Band gap of a local-pseudopotential model of virtual-crystal Ga0.2Al0.8As in the zincblende structure

The lattice is face-centred cubic (F4̄3m), with a = 5.66 Å. In conventional axes, a primitive cell has Ga0.2Al0.8 at (0, 0, 0), and As at (1/4, 1/4, 1/4). Reciprocal vectors G = (h, j, l) have integer entries that are all even or all odd, and a position τ has phase G·τ = 2π(hτ₁ + jτ₂ + lτ₃).

In eV, an electron has H = 4.7 |k + G|² + V, where |G|² = h² + j² + l², with no spin–orbit coupling and no cutoff on G. V(G) is the mean of w exp(−iG·τ) over the two atoms' positions τ. The model's form factors w vanish except at these G and their images under symmetry:

G | G² | w of Ga0.2Al0.8 | w of As
(1, 1, 1) | 3 | −2.07 | −3.98
(2, 0, 0) | 4 | −1.32 | −2.9
(2, 2, 0) | 8 | 0.48 | 0.14
(3, 1, 1) | 11 | 0.84 | 1.01

The lowest four bands Eₙ(k) are filled. Bound the gap Δ = min E₅(k) − max E₄(k) over the whole zone.

Bounds on V, |k| and the bands are rounded outwards (lower ones down, upper ones up), and scaled squared distances up. Unless stated otherwise, percentages and bounds on Δ come from the printed numbers.

Each species' structure factor gives the Fourier coefficients:

G | count | Σ exp(−iG·τ), Ga0.2Al0.8 | Σ exp(−iG·τ), As | V(G)
(1, 1, 1) | 8 | 1 | i | −1.035 − 1.99i
(2, 0, 0) | 6 | 1 | −1 | 0.79
(2, 2, 0) | 12 | 1 | 1 | 0.31
(3, 1, 1) | 24 | 1 | −i | 0.42 − 0.505i

With their counts, the sizes add up to about 42.2, and subdividing the cell proves V ≥ −17.3. Symmetry and time reversal leave 1/48 of the zone, a polyhedron with corners Γ = (0, 0, 0), L = (1/2, 1/2, 1/2), X = (1, 0, 0), U = (1, 1/4, 1/4), K = (3/4, 3/4, 0) and W = (1, 1/2, 0). There |k| ≤ 1.119, so beyond a cutoff H ≥ d(G) = 4.7(|G| − 1.119)² − 17.3. Once every d exceeds 14, the Ritz matrix minus Σ V|G⟩⟨G|V/(d − 14) over omitted waves (Schur) is a lower matrix, whose levels below 14 eV are lower bounds. Where a coarse search puts the edges, the two matrices give:

waves | next G² | least d | E₄ at Γ | E₅ at X
27 | 11 | 5 | ≤ 8.86, no lower bound | ≤ 11.05, no lower bound
59 | 16 | 22 | [8.31, 8.60] | [10.21, 10.63]
137 | 27 | 61 | [8.504, 8.524] | [10.506, 10.524]
283 | 43 | 122 | [8.515621, 8.515689] | [10.51442, 10.51459]

With 283 waves, the main points of the zone have these levels.

k | levels for V = 0 | lower bands, roughly | E₄ | E₅
Γ | 0, 14.10 (×8) | −3.2, 8.5, 8.5 | [8.51, 8.52] | [11.26, 11.27]
L | 3.53 (×2), 12.93 (×6) | −1.7, 2.8, 7.6 | [7.62, 7.63] | [10.88, 10.89]
X | 4.70 (×2), 9.40 (×4) | −1.0, 2.7, 6.3 | [6.28, 6.29] | [10.51, 10.52]
W | 5.88 (×4), 15.28 (×4) | −1.0, 3.0, 5.4 | [5.69, 5.70] | [13.40, 13.41]
U | 5.29 (×3), 9.99 (×2) | −1.1, 3.0, 5.1 | [6.65, 6.66] | [11.10, 11.11]

In between, H(k) − 4.7|k|² is affine in k. So on a tetrahedron, the top Ritz value in the centre's four valence states is convex, and its corner values bound E₄ from above. For E₅, add to the lower matrix a large multiple of the projector on the centre's four lowest states. That has rank four, so the least eigenvalue μ is still at most E₅. For any point c, μ − 4.7|k − c|² is concave in k, so its least value at the corners bounds the whole cell. With rounded entries, twelve tetrahedra give E₅ ≥ 9.72:

corners (worst 6 cells) | μ there | c | 4.7 × squared distance to c | least difference
(1/2, 1/4, 0), L, U, W | 12.12, 9.90, 10.61, 12.92 | (0.65, 0.43, 0.43) | 1.13, 0.16, 0.89, 1.47 | 9.72
(1/2, 1/4, 0), L, K, W | 12.15, 9.90, 10.69, 12.89 | (0.57, 0.57, 0.36) | 1.12, 0.14, 0.92, 1.51 | 9.76
(1/2, 1/4, 0), X, U, W | 12.16, 9.78, 10.66, 13.22 | X | 1.47, 0, 0.59, 1.18 | 9.78
(1/2, 1/8, 1/8), L, U, (1/2, 1/4, 0) | 11.60, 10.05, 10.71, 12.00 | (0.66, 0.42, 0.42) | 0.94, 0.19, 0.82, 1.09 | 9.86
(1/2, 1/8, 1/8), X, U, (1/2, 1/4, 0) | 11.58, 9.91, 10.90, 12.04 | X | 1.33, 0, 0.59, 1.47 | 9.91
(1/2, 0, 0), X, (1/2, 1/8, 1/8), (1/2, 1/4, 0) | 11.10, 9.96, 11.60, 12.05 | (0.99, 0, 0) | 1.13, 0.01, 1.28, 1.43 | 9.95

Conversely, E₄ ≥ 8.515621 at Γ and E₅ ≤ 10.5131 at (15/16, 0, 0), found by the bisection below, so Δ ≤ 1.997479. The slack is the distance to that, as a share of its size. Now bisect the worst cell repeatedly, each half keeping its parent's bound if that is better. Here the corner values and distances aren't rounded.

tetrahedra | max E₄ ≤ | min E₅ ≥ | Δ ≥ | slack | time
3 + 3 | 12.49 | 8.89 | −3.60 | 280% | 0.4 s
12 + 12 | 9.96 | 9.74 | −0.22 | 111% | 2.3 s
50 + 50 | 8.66 | 10.35 | 1.69 | 15% | 13 s
200 + 200 | 8.5180 | 10.5111 | 1.9931 | 0.22% | 47 s
600 + 200 | 8.5157 | 10.5111 | 1.9954 | 0.10% | 61 s

So 1.9954 ≤ Δ ≤ 1.997479 eV in this model. Before rounding, the cutoff's uncertainty in the two levels behind the upper bound makes up 13% of this interval. Discarding the cells whose bounds rule them out puts the maximum within 0.063 of Γ and the minimum within 0.24 of (15/16, 0, 0), up to symmetry, so the gap is indirect. The direct gap at Γ is at least 11.2683 − 8.515689 = 2.752611.

Measured from E₄ at Γ, band 5 at three of these points depends on the form factors as follows.

w set to 0 at | L | X | U
no shell | [2.36, 2.38] | [1.99, 2.01] | [2.58, 2.60]
G² = 3 | [−0.55, −0.54] | [−3.87, −3.86] | [−2.91, −2.90]
G² = 4 | [1.52, 1.53] | [0.75, 0.76] | [1.86, 1.87]
G² = 8 | [1.90, 1.91] | [1.87, 1.88] | [2.45, 2.46]
G² = 11 | [0.25, 0.26] | [0.40, 0.41] | [1.06, 1.07]